Quantum bond vibrations in a C₂₅H₁₅⁺ skeleton with six six-membered rings

In a Su–Schrieffer–Heeger model without Coulomb terms, 24 π electrons in all, each of spin ½, move on 25 carbon atoms, bonded along 1–2–3–4–5–6–7–8–9–10–11–12–13–8, 1–10, 4–9, 5–17–16–15–14–6, 14–21–20–19–18–15, 18–25–24–23–22–19. The one-electron matrix h has −t on each of the 30 bonds, and each t is the coordinate of its own untruncated oscillator, with the potential (t − 1)²/κ and the quantum ω. In units of an unstrained bond's hopping, κ = 0.6 and ω = 0.2. Enclose the ground energy E, counted from the free oscillators' zero-point energy.

Bounds are rounded outwards (lower ones down, upper ones up), and both terms of a bond's energy are rounded so as to lower it. The tables' gaps come from the printed numbers.

At t = 1, det(x + h) = x(x − 1)(x + 1)(x²² − 29x²⁰ + 361x¹⁸ − 2540x¹⁶ + 11196x¹⁴ − 32371x¹² + 62429x¹⁰ − 79964x⁸ + 66317x⁶ − 33700x⁴ + 9373x² − 1070). The occupied Hückel levels are −2.574, −2.370, −2.020, −1.767, −1.603, −1.498, −1.233, −1.190, −1.000, −0.908, −0.798, −0.589, which before rounding give −35.097. A Lewis structure that doubles 2–3, 4–9, 5–17, 6–14, 7–8, 10–11, 12–13, 15–16, 18–25, 19–22, 20–21, 23–24, at t = 1.6, gives E ≤ −12·2.6 = −31.2.

At any geometry the electrons' energy is at least −tr|X| − μ, with X = h − μ, and tr|X| ≤ tr(A + XA⁻¹X)/2 for every matrix A > 0. That is quadratic in the t's, so H lies above a set of softened harmonic oscillators. For μ = 0 and a diagonal A, each atom adds −A/2. A bond gains −ct², with c the mean of 1/A on its two atoms, and its ground energy is −c/(1 − κc) + (ω/2)(√(1 − κc) − 1).
A = 2.2, as in McClelland's bound, gives E ≥ −25·1.1 − 30(0.625 + 0.0148) = −46.694. Better, take A = 2 on the 15 atoms with two bonds and 2.4 on the ten atoms with three bonds:
nine bonds of type 2–2: c = 1/2, 1 − κc = 7/10, energy −0.7143 − 0.0164
twelve bonds of type 2–3: c = 11/24, 1 − κc = 29/40, energy −0.6322 − 0.0149
nine bonds of type 3–3: c = 5/12, 1 − κc = 3/4, energy −0.5556 − 0.0134
So E ≥ −(15·2 + 10·2.4)/2 − 9·0.7307 − 12·0.6471 − 9·0.569 = −46.4625.

From above, relaxing the bonds to t = 1 + κp, with p the bond order, moves the levels to −3.42, −3.18, −2.73, −2.41, −2.19, −2.06, −1.68, −1.59, −1.37, −1.26, −1.09, −0.85, at an elastic cost of 6.284. From the unrounded levels, that determinant gives E ≤ −41.371, and mixing in states with one phonon and one electron–hole pair gives E ≤ −41.537 (30 ms). The unrounded levels' HOMO–LUMO gap goes from 0.589 to 0.853. The tables give upper minus lower bound relative to the upper bound's gain over Hückel, here 6.440. The choice A = |X|, with μ at the Fermi level, makes the inequality exact at one geometry. At the relaxed one its diagonal is 1.76, 1.88, 1.77, 2.11, 2.07, 2.12, 1.68, 2.15, 2.08, 2.16, 1.74, 1.88, 1.74, 2.08, 2.09, 1.79, 1.81, 2.10, 2.14, 1.79, 1.82, 1.80, 1.86, 1.85, 1.81. The first two rows are worked above, and each later bound is a separate certificate with a full matrix A.
A | E ≥ | gap
a number | −46.694 | 80%
by number of bonds | −46.4625 | 76%
|X| with every t ≈ 1.35 | −42.216 | 11%
|X| at the relaxed geometry | −42.127 | 9.2%
optimized (80 ms) | −42.084 | 8.5%

At the relaxed geometry the comparison potential touches the true one and is convex, so for classical nuclei that geometry is the global minimum (to 10⁻⁶ in energy). The optimized A leaves frequencies of 0.65 to 0.86 times ω. Against the determinant it loses 0.713, 3.9% of that in the potential's minimum and 96.1% in zero-point energy, while the phonon admixture gains 0.166. Uncertified:
bonds | Hückel p | relaxed t | mean t in the lower bound
1–2 | 0.68 | 1.42 | 1.41
1–10 | 0.55 | 1.33 | 1.33
2–3 | 0.65 | 1.39 | 1.38
3–4 | 0.59 | 1.36 | 1.35
4–5 | 0.46 | 1.27 | 1.27
4–9, 18–19 | 0.54 | 1.33 | 1.32
5–6, 9–10 | 0.53 | 1.32 | 1.31
5–17 | 0.58 | 1.34 | 1.34
6–7 | 0.61 | 1.37 | 1.36
6–14, 15–18 | 0.47 | 1.27 | 1.27
7–8, 8–13 | 0.56 | 1.34 | 1.33
8–9 | 0.50 | 1.30 | 1.30
10–11 | 0.55 | 1.33 | 1.32
11–12 | 0.67 | 1.41 | 1.40
12–13 | 0.67 | 1.40 | 1.39
14–15 | 0.56 | 1.35 | 1.34
14–21 | 0.55 | 1.31 | 1.31
15–16 | 0.56 | 1.32 | 1.32
16–17, 22–23 | 0.71 | 1.44 | 1.43
18–25 | 0.59 | 1.35 | 1.34
19–20 | 0.52 | 1.30 | 1.30
19–22 | 0.57 | 1.34 | 1.33
20–21 | 0.75 | 1.46 | 1.45
23–24 | 0.62 | 1.36 | 1.36
24–25 | 0.70 | 1.43 | 1.42

one change | range of relaxed t | E ≥, relaxed A | E ≥, optimized A | E ≤ | gap
ω = 0.03 | as above | −41.485 | −41.483 | −41.398 | 1.3%
ω = 0.3 | as above | −42.504 | −42.421 | −41.607 | 13%
ω = 0.5 | as above | −43.260 | −43.068 | −41.731 | 20%
ω = 1 | as above | −45.148 | −44.578 | −41.973 | 38%
κ = 0.1 | 1.05 to 1.08 | −36.286 | −36.283 | −36.177 | 9.8%
κ = 0.2 | 1.09 to 1.15 | −37.466 | −37.458 | −37.254 | 9.5%
κ = 0.3 | 1.14 to 1.23 | −38.639 | −38.624 | −38.328 | 9.2%
κ = 1.2 | 1.52 to 1.96 | −49.049 | −48.903 | −47.928 | 7.6%
κ = 1.5 | 1.64 to 2.22 | unstable | −52.288 | −51.119 | 7.3%